Finite-size gap criteria for a 4-state chain with a matrix-product ground state

On an infinite chain with the states |0⟩, |1⟩, |2⟩, |3⟩, Ω has amplitudes ⋯A(s₁)A(s₂)⋯, where
A(0) = [[1,0], [0,−1]]
A(1) = [[0,1], [−1,0]]
A(2) = [[1,2], [2,−1]]
A(3) = [[1,0], [0,1]]
In H = Σhᵢ, each h projects 2 adjacent sites on the kernel of their density matrix in Ω. Bound the bulk gap Δ.

All bounds are rounded outwards (lower ones down, upper ones up). The percentage width comes from the printed bounds, as does the percentage after “at least”, which is rounded down.

The entries of A(s₁)A(s₂) give the 2-site states that occur in Ω:
(1,1): |00⟩ + |02⟩ + |03⟩ − |11⟩ + 2|12⟩ + |20⟩ − 2|21⟩ + 5|22⟩ + |23⟩ + |30⟩ + |32⟩ + |33⟩
(1,2): |01⟩ + 2|02⟩ − |10⟩ − |12⟩ + |13⟩ − 2|20⟩ + |21⟩ + 2|23⟩ + |31⟩ + 2|32⟩
(2,1): |01⟩ − 2|02⟩ − |10⟩ − |12⟩ − |13⟩ + 2|20⟩ + |21⟩ + 2|23⟩ − |31⟩ + 2|32⟩
(2,2): |00⟩ + |02⟩ − |03⟩ − |11⟩ − 2|12⟩ + |20⟩ + 2|21⟩ + 5|22⟩ − |23⟩ − |30⟩ − |32⟩ + |33⟩
They span 4 of 16 dimensions. Products of length 1 span all 2×2 matrices and 2 sites have exactly 4 zero-energy states. So on any longer stretch those differ only by their end indices, and Ω is the infinite chain's only one. The range of h is the orthogonal complement, spanned by these orthogonal vectors (squared norms in brackets):
φ₁ = |00⟩ + |11⟩ (2); φ₂ = |13⟩ − |31⟩ (2); φ₃ = |00⟩ − |02⟩ − |11⟩ − |20⟩ (4); φ₄ = |00⟩ + |02⟩ − |11⟩ + |20⟩ − |22⟩ + |33⟩ (6); φ₅ = |02⟩ − 2|13⟩ − |20⟩ − 2|31⟩ (10); φ₆ = |00⟩ + |02⟩ − |11⟩ + |20⟩ − 4|33⟩ (20)
φ₇ = |01⟩ + |10⟩ (2); φ₈ = |03⟩ − |30⟩ (2); φ₉ = |12⟩ + |21⟩ (2); φ₁₀ = |23⟩ − |32⟩ (2); φ₁₁ = |01⟩ − 2|03⟩ − |10⟩ + |12⟩ − |21⟩ − 2|30⟩ (12); φ₁₂ = 2|01⟩ + |03⟩ − 2|10⟩ − |23⟩ + |30⟩ − |32⟩ (12)

H² is H plus anticommutators, and only those of overlapping terms can be negative. Projectors obey {h₁,h₂} ≥ −c(h₁ + h₂), where c² is the largest eigenvalue x < 1 of h₁h₂. Its distinct blocks with such an x above 0:
On the 32 states connected to |000⟩ h₁ and h₂ have ranks 24 and 24; x = 0.2383
On the 32 states connected to |001⟩ h₁ and h₂ have ranks 24 and 24; (9x − 1)²(x − 1)¹⁸(8100x² − 2889x + 256)² = 0; x = 0.1924
So c ≤ 0.489: H² ≥ (1 − 2c)H gives Δ ≥ 0.022.

Finite-size criteria. Let εₘ be the least nonzero level of m consecutive terms. Here ε₄ ≥ 0.2577, so for weights wⱼ the translates of (Σwⱼhⱼ)² sum to at least ε₄(Σwⱼ)²H/4, by Cauchy–Schwarz. That sum counts the products of terms n apart with weight qₙ = Σwⱼwⱼ₊ₙ. Compared with q₁H², it lacks only products of commuting terms, which are ≥ 0, and h² = h bounds its excess.
Knabe's flat weights: w = (1, 1, 1, 1), q = (4, 3, 2, 1), so 3H² + H ≥ (4²/4)·0.2577H, and Δ ≥ 0.0102.
Gosset and Mozgunov's j(m + 1 − j): w = (2, 3, 3, 2), q = (26, 21, 12, 4), so 21H² + 5H ≥ (10²/4)·0.2577H, and Δ ≥ 0.0686.

The transfer map E(X) = ΣA(s)XA(s)ᵀ is [[3,2,2,5], [2,−1,3,−2], [2,3,−1,−2], [5,−2,−2,3]] on X₁₁,X₁₂,X₂₁,X₂₂. From (x + 4)(x − 8)(x² − 20) = 0 its top eigenvalue is λ = 8, with left eigenvector L = diag(1, 1) and right R = diag(1, 1). The next in modulus is 4.47, so the correlation length is 1.72.

Upper bound. Superpose, with phases zˣ = e^(ikx), the states in which site x has B in place of A, where B(0) = e₁₂ − e₂₁, B(1) = e₁₁ + e₁₂ + e₂₁, B(2) = 4e₁₂ − 4e₂₁, B(3) = 0 in matrix units eᵢⱼ. A term of H feels only the copies with B under it, and each φ contributes:
φ | N = ⟨φ|BA + zAB⟩ | tr(N†LNR)/‖φ‖²
φ₁ | (−1+z)e₁₁ + ze₁₂ − e₂₁ + (1−z)e₂₂ | 3 − 2 cos k
φ₂ | (1−z)e₁₁ + (1−z)e₁₂ + (1−z)e₂₁ | 3 − 3 cos k
φ₃ | (−1+z)e₁₁ + (3−4z)e₁₂ + (4−3z)e₂₁ + (1−z)e₂₂ | 27/2 − 13 cos k
φ₄ | (−5+5z)e₁₁ + (−3+2z)e₁₂ + (−2+3z)e₂₁ + (5−5z)e₂₂ | 21 − (62/3) cos k
φ₅ | (1+z)e₁₂ + (1+z)e₂₁ + (−2−2z)e₂₂ | 6/5 + (6/5) cos k
φ₆ | (3−3z)e₁₁ + (−7+6z)e₁₂ + (−6+7z)e₂₁ + (−3+3z)e₂₂ | 103/10 − (51/5) cos k
φ₇ | (−1+z)e₁₂ + (1−z)e₂₁ + (−1−z)e₂₂ | 3 − cos k
φ₈ | (1−z)e₁₂ + (−1+z)e₂₁ | 2 − 2 cos k
φ₉ | (−1−z)e₁₁ + (1+z)e₁₂ + (1+z)e₂₁ + (−2−2z)e₂₂ | 7 + 7 cos k
φ₁₀ | (4−4z)e₁₂ + (−4+4z)e₂₁ | 32 − 32 cos k
φ₁₁ | (5−5z)e₁₁ − 2ze₁₂ + 2e₂₁ + (5−5z)e₂₂ | 9 − (25/3) cos k
φ₁₂ | (−4+4z)e₁₁ + (−1−z)e₁₂ + (1+z)e₂₁ + (−2+2z)e₂₂ | 11/3 − 3 cos k
The sum 326/3 − 87 cos k, over λ²tr(LR) = 128, is the energy per site: 587/384 at k = π. Copies 0,1,2,3 sites apart overlap by 37/16, −111/64, 993/1024, −0.542, and the Fourier sum of all overlaps is the squared norm per site, 7167/704. So Δ ≤ 0.151. The single mode Σₓe^(ikx)(Oₓ − ⟨O⟩)Ω with O = |2⟩⟨1| and k = π gives 0.203. Optimizing B on 1, 2, 3, 4 sites (12, 48, 192, 768 parameters, 4 s) gives Δ ≤ 0.147, 0.146, 0.145, 0.145 at k = 0.

The lower bounds from each length follow. A semidefinite program also finds a γ for which H² − γH splits into positive m-term pieces and positive distant products, so Δ ≥ γ.
m | largest matrix | εₘ ≥ | Knabe | Gosset–Mozgunov | unknowns in the program | γ | seconds
2 | 32 | 0.5118 | 0.0236 | 0.0236 | 42 | 0.0919 | 0.04
3 | 128 | 0.3356 | 0.0034 | 0.0494 | 930 | 0.118 | 1
4 | 512 | 0.2577 | 0.0102 | 0.0686 | – | not run | 0.4

So 0.118 ≤ Δ ≤ 0.145, a width of 19% of the upper bound. The level ε₄ exceeds Δ by at least 77%.

Multiplying A(1) by t and rebuilding h gives these brackets, from γ on 3 terms and B on 3 sites:
t | correlation length | Δ
1/3 | 3.54 | 0.0362 to 0.0387
1/2 | 3.05 | 0.0478 to 0.0515
1 | 1.72 | 0.118 to 0.145
2 | 2.59 | 0.0703 to 0.0704
3 | 4.01 | 0.0301 to 0.0303